Concavity in a coupling for the spin-1/2 XXZ model on a sawtooth ring of four triangles

The bonds ⟨ij⟩ are 1–2, 1–3, 1–7, 1–8, 2–3, 3–4, 3–5, 4–5, 5–6, 5–7, 6–7, 7–8. H = Σ J [Δ SᵢᶻSⱼᶻ − SᵢˣSⱼˣ − SᵢʸSⱼʸ], in the sector whose total Sᶻ is N below its maximum. Bound the lowest eigenvalue E(Δ) over the whole range given, and at its midpoint the ground-state mean O of dH/dΔ, which is Σ J SᵢᶻSⱼᶻ.
  (a) N = 2; J = 4; 2 ≤ Δ ≤ 4
  (b) N = 2; J = 4; −3 ≤ Δ ≤ −1
  (c) N = 2; J = 4 on 1–3, 1–7, 3–5, 5–7 and 8 elsewhere; 3 ≤ Δ ≤ 5
  (d) N = 2; J = 16 on 1–3, 1–7, 3–5, 5–7 and 4 elsewhere; 3 ≤ Δ ≤ 5

Bounds are rounded outwards (lower ones down, upper ones up). Percentages come from the rounded numbers as printed.

(a) No off-diagonal element is positive, so by Perron–Frobenius some ground state is nonnegative and has every symmetry. Up to the site permutations (1 3 5 7)(2 4 6 8) and (1 3)(4 8)(5 7), the amplitudes (with their weights) are ψ₁ on ↓↓↑↑↑↑↑↑ (8), ψ₂ on ↓↑↓↑↑↑↑↑ (4), ψ₃ on ↓↑↑↓↑↑↑↑ (8), ψ₄ on ↓↑↑↑↓↑↑↑ (2), ψ₅ on ↑↓↑↓↑↑↑↑ (4), ψ₆ on ↑↓↑↑↑↓↑↑ (2). The weight w counts the configurations that share an amplitude. H is symmetric for the squared norm Σ wψ², and ⟨H⟩ = Σ wψ(Hψ)/Σ wψ². On the amplitudes, H acts as
  (Hψ)₁ = (−2 + 4Δ)ψ₁ − 2ψ₂ − 2ψ₃ − 2ψ₅
  (Hψ)₂ = −4ψ₁ − 4ψ₃ − 4ψ₄
  (Hψ)₃ = −2ψ₁ − 2ψ₂ − 2ψ₃ − 2ψ₄ − 2ψ₅ − 2ψ₆
  (Hψ)₄ = −8ψ₂ − 8ψ₃ − 4Δψ₄
  (Hψ)₅ = −4ψ₁ − 4ψ₃ + 4Δψ₅
  (Hψ)₆ = −8ψ₃ + 4Δψ₆

For any positive ψ, the lowest level is a weighted average of the entry-by-entry ratios Hψ/ψ, as the overlap of ψ with that nonnegative ground state shows. So the least ratio is a lower bound (Barta). Barta's bound at the two ends:
  at Δ = 2, ψ = (3, 15, 11, 37, 3, 5) gives Hψ = (−40, −204, −148, −504, −32, −48) and E ≥ −504/37 ≥ −13.63
  at Δ = 4, ψ = (2, 14, 9, 56, 2, 3) gives Hψ = (−22, −268, −172, −1080, −12, −24) and E ≥ −135/7 ≥ −19.29
A minimum of linear functions is concave, so in between E lies above the chord through these bounds: E ≥ −7.97 − 2.83Δ.

The trial state (1, 5, 3, 15, 1, 1) gives
  E ≤ [−160 − 1520 − 1248 − 1920 − 64 − 48 + (32 − 1800 + 16 + 8)Δ]/(8 + 100 + 72 + 450 + 4 + 2) = (−4960 − 1744Δ)/636,
so −16.460 ≤ E(3) ≤ −16.02. The midpoint's ground state is a trial state at both ends, so E(midpoint ± s) ≤ E(midpoint) ± sO. Thus (−19.29 + 16.02) ≤ O ≤ (−16.02 + 13.63), or −3.270 ≤ O ≤ −2.390. Numerically (uncertified) E(3) ≈ −16.114 and O ≈ −2.877, so the range is 31% of |O|.

(b) Now
  (Hψ)₁ = (−2 + 4Δ)ψ₁ − 2ψ₂ − 2ψ₃ − 2ψ₅
  (Hψ)₂ = −4ψ₁ − 4ψ₃ − 4ψ₄
  (Hψ)₃ = −2ψ₁ − 2ψ₂ − 2ψ₃ − 2ψ₄ − 2ψ₅ − 2ψ₆
  (Hψ)₄ = −8ψ₂ − 8ψ₃ − 4Δψ₄
  (Hψ)₅ = −4ψ₁ − 4ψ₃ + 4Δψ₅
  (Hψ)₆ = −8ψ₃ + 4Δψ₆

Barta's bound at the two ends:
  at Δ = −3, ψ = (56, 21, 23, 12, 57, 33) gives Hψ = (−986, −364, −404, −208, −1000, −580) and E ≥ −493/28 ≥ −17.61
  at Δ = −1, ψ = (1, 1, 1, 1, 1, 1) gives Hψ = (−12, −12, −12, −12, −12, −12) and E ≥ −12
The chord gives E ≥ −9.195 + 2.805Δ.

The trial state (15, 8, 9, 6, 15, 11) gives
  E ≤ [−11280 − 3840 − 9216 − 1632 − 5760 − 1584 + (7200 − 288 + 3600 + 968)Δ]/(1800 + 256 + 648 + 72 + 900 + 242) = (−33312 + 11480Δ)/3918,
so −14.805 ≤ E(−2) ≤ −14.36. The ends then give (−12 + 14.36) ≤ O ≤ (−14.36 + 17.61), or 2.360 ≤ O ≤ 3.250. Numerically E(−2) ≈ −14.365 and O ≈ 2.893, so the range is 31% of |O|.

(c) Now
  (Hψ)₁ = (−2 + 8Δ)ψ₁ − 4ψ₂ − 2ψ₃ − 4ψ₅
  (Hψ)₂ = −8ψ₁ − 8ψ₃ − 4ψ₄
  (Hψ)₃ = −2ψ₁ − 4ψ₂ − 2ψ₃ − 4ψ₄ − 4ψ₅ − 4ψ₆
  (Hψ)₄ = −8ψ₂ − 16ψ₃ − 4Δψ₄
  (Hψ)₅ = −8ψ₁ − 8ψ₃ + 4Δψ₅
  (Hψ)₆ = −16ψ₃ + 4Δψ₆

Barta's bound at the two ends:
  at Δ = 3, ψ = (3, 17, 17, 47, 5, 9) gives Hψ = (−56, −348, −352, −972, −100, −164) and E ≥ −352/17 ≥ −20.71
  at Δ = 5, ψ = (1, 9, 9, 38, 2, 4) gives Hψ = (−24, −232, −232, −976, −40, −64) and E ≥ −232/9 ≥ −25.78
The chord gives E ≥ −13.105 − 2.535Δ.

The trial state (1, 4, 4, 14, 1, 2) gives
  E ≤ [−240 − 1536 − 3008 − 2688 − 160 − 256 + (64 − 1568 + 16 + 32)Δ]/(8 + 64 + 128 + 392 + 4 + 8) = (−7888 − 1456Δ)/604,
so −23.245 ≤ E(4) ≤ −22.7. The ends then give (−25.78 + 22.7) ≤ O ≤ (−22.7 + 20.71), or −3.080 ≤ O ≤ −1.990. Numerically E(4) ≈ −22.874 and O ≈ −2.541, so the range is 43% of |O|.

(d) Now
  (Hψ)₁ = (−8 + 4Δ)ψ₁ − 2ψ₂ − 8ψ₃ − 2ψ₅
  (Hψ)₂ = −4ψ₁ − 4ψ₃ − 16ψ₄
  (Hψ)₃ = −8ψ₁ − 2ψ₂ − 8ψ₃ − 2ψ₄ − 2ψ₅ − 2ψ₆
  (Hψ)₄ = −32ψ₂ − 8ψ₃ − 16Δψ₄
  (Hψ)₅ = −4ψ₁ − 4ψ₃ + 16Δψ₅
  (Hψ)₆ = −8ψ₃ + 16Δψ₆

Barta's bound at the two ends:
  at Δ = 3, ψ = (1, 15, 3, 53, 1, 1) gives Hψ = (−52, −864, −172, −3048, 32, 24) and E ≥ −288/5 = −57.6
  at Δ = 5, ψ = (1, 10, 2, 53, 1, 1) gives Hψ = (−26, −860, −154, −4576, 68, 64) and E ≥ −4576/53 ≥ −86.34
The chord gives E ≥ −14.49 − 14.37Δ.

The trial state (0, 3, 1, 14, 0, 0) gives
  E ≤ [−2736 − 336 − 2912 + (−6272)Δ]/(36 + 8 + 392) = (−5984 − 6272Δ)/436,
so −71.970 ≤ E(4) ≤ −71.26. The ends then give (−86.34 + 71.26) ≤ O ≤ (−71.26 + 57.6), or −15.080 ≤ O ≤ −13.660. Numerically E(4) ≈ −71.563 and O ≈ −14.423, so the range is 9.8% of |O|.